19 free fermions in a hexomino

· · A ·
B C D E
F · · ·

A to F are unit squares. Spinless fermions fill the lowest 19 levels λₙ of the continuum −∇² in their union, which has hard walls. Bound each level and the total energy. Do these levels obey Pólya's conjecture?

Bounds are rounded outwards (lower ones down, upper ones up), and the levels' ratios to Pólya's bound are rounded down. Gaps and percentages come from the printed bounds.

With area 6, the Li–Yau bound on the sum is 2π×19²/6 ≥ 378.0. Cutting the region into rectangles, and freeing each side that isn't entirely wall, lowers every level. A rectangle's levels are π² times the sum of (half-waves/length)² along x and y:

piece | size | hard on | levels/π²
A | 1×1 | left, right, top | 1 + (1/2)² = 5/4; 1 + (3/2)² = 13/4; 2² + (1/2)² = 17/4; too high: 2² + (3/2)² = 25/4
BF | 1×2 | left, bottom, top | (1/2)² + (1/2)² = 1/2; (1/2)² + 1 = 5/4; (1/2)² + (3/2)² = 5/2; (3/2)² + (1/2)² = 5/2; (3/2)² + 1 = 13/4; (1/2)² + 2² = 17/4; too high: (3/2)² + (3/2)² = 9/2
C | 1×1 | bottom, top | 0 + 1 = 1; 1 + 1 = 2; 0 + 2² = 4; too high: 1 + 2² = 5
D | 1×1 | bottom | 0 + (1/2)² = 1/4; 1 + (1/2)² = 5/4; 0 + (3/2)² = 9/4; 1 + (3/2)² = 13/4; 2² + (1/2)² = 17/4; too high: 0 + (5/2)² = 25/4
E | 1×1 | right, bottom, top | (1/2)² + 1 = 5/4; (3/2)² + 1 = 13/4; (1/2)² + 2² = 17/4; too high: (3/2)² + 2² = 25/4

Hard partitions raise every level:

piece | size | levels/π²
A, F | 1×1 | 1 + 1 = 2; 1 + 2² = 5; 2² + 1 = 5; too high: 2² + 2² = 8
BCDE | 4×1 | (1/4)² + 1 = 17/16; (1/2)² + 1 = 5/4; (3/4)² + 1 = 25/16; 1 + 1 = 2; (5/4)² + 1 = 41/16; (3/2)² + 1 = 13/4; (1/4)² + 2² = 65/16; (7/4)² + 1 = 65/16; (1/2)² + 2² = 17/4; (3/4)² + 2² = 73/16; 1 + 2² = 5; 2² + 1 = 5; (5/4)² + 2² = 89/16; too high: (9/4)² + 1 = 97/16

Crouzeix–Raviart levels μₙ on triangles of diameter at most h give 1/λₙ ≤ 1/μₙ + (0.1893h)² (Liu). This proves λ₂₂ ≥ 62.3, which lets the Lehmann–Goerisch method turn 21 piecewise polynomial Ritz functions into lower bounds. Level by level, there are four lower bounds and two upper ones:

n | ≥ cut | ≥ enclosing 4×3 box | ≥ Liu | ≥ Lehmann | ≤ Ritz | ≤ partitioned
1 | 2.46 | 1.71 | 8.00 | 8.05996 | 8.05999 | 10.49
2 | 4.93 | 3.56 | 9.57 | 9.63222 | 9.63225 | 12.34
3 | 9.86 | 5.00 | 13.43 | 13.49094 | 13.49095 | 15.43
4 | 12.33 | 6.64 | 15.05 | 15.11173 | 15.11174 | 19.74
5 | 12.33 | 6.85 | 16.98 | 17.05312 | 17.05314 | 19.74
6 | 12.33 | 9.93 | 19.64 | 19.73920 | 19.73921 | 19.74
7 | 12.33 | 10.48 | 23.88 | 24.04551 | 24.04553 | 25.30
8 | 19.73 | 10.96 | 28.74 | 28.95977 | 28.95981 | 32.08
9 | 22.20 | 12.33 | 30.10 | 30.34380 | 30.34384 | 40.10
10 | 24.67 | 14.25 | 31.56 | 31.86860 | 31.86869 | 40.10
11 | 24.67 | 15.42 | 37.99 | 38.36761 | 38.36773 | 41.95
12 | 32.07 | 16.51 | 39.04 | 39.48913 | 39.48939 | 45.04
13 | 32.07 | 18.16 | 41.82 | 42.21639 | 42.21664 | 49.35
14 | 32.07 | 19.73 | 43.85 | 44.28236 | 44.28260 | 49.35
15 | 32.07 | 19.80 | 44.52 | 44.91558 | 44.91588 | 49.35
16 | 39.47 | 20.01 | 46.69 | 47.15195 | 47.15231 | 49.35
17 | 41.94 | 23.09 | 48.81 | 49.34767 | 49.34812 | 49.35
18 | 41.94 | 23.30 | 48.81 | 49.34768 | 49.34812 | 49.35
19 | 41.94 | 25.29 | 51.74 | 52.41632 | 52.41697 | 54.90

Below, bracketing sums the cut and partitioned columns, and the finer Liu row and the last row sum theirs. The other rows are separate runs. Rows with a polynomial degree use Lehmann–Goerisch and Ritz, on meshes that are plain or graded towards the re-entrant corners. Liu's totals are compared with the last upper bound.

method | size | total ≥ | total ≤ | gap/upper | time
bracketing | 5 and 3 pieces | 451 | 674 | 33% | –
Liu, h = 0.25 | 548 edges | 531.7 | – | 12% | 50 ms
Liu, h = 0.063 | 9104 edges | 600.2 | – | 0.93% | 1.1 s
degree 2 | 165 functions | 519 | 621 | 16% | 20 ms
degree 3 | 391 functions | 600.9 | 607.6 | 1.1% | 30 ms
degree 3, graded | 697 functions | 602.8 | 606.9 | 0.68% | 60 ms
degree 5, graded | 2871 functions | 605.8395 | 605.8430 | 0.00058% | 0.2 s

Pólya's λₙ ≥ 4πn/6 holds for all 19: in order, the levels are at least 3.84, 2.29, 2.14, 1.80, 1.62, 1.57, 1.64, 1.72, 1.60, 1.52, 1.66, 1.57, 1.55, 1.51, 1.42, 1.40, 1.38, 1.30, 1.31 times as high. Summed, it would give 397.9, or 66% of the last upper bound.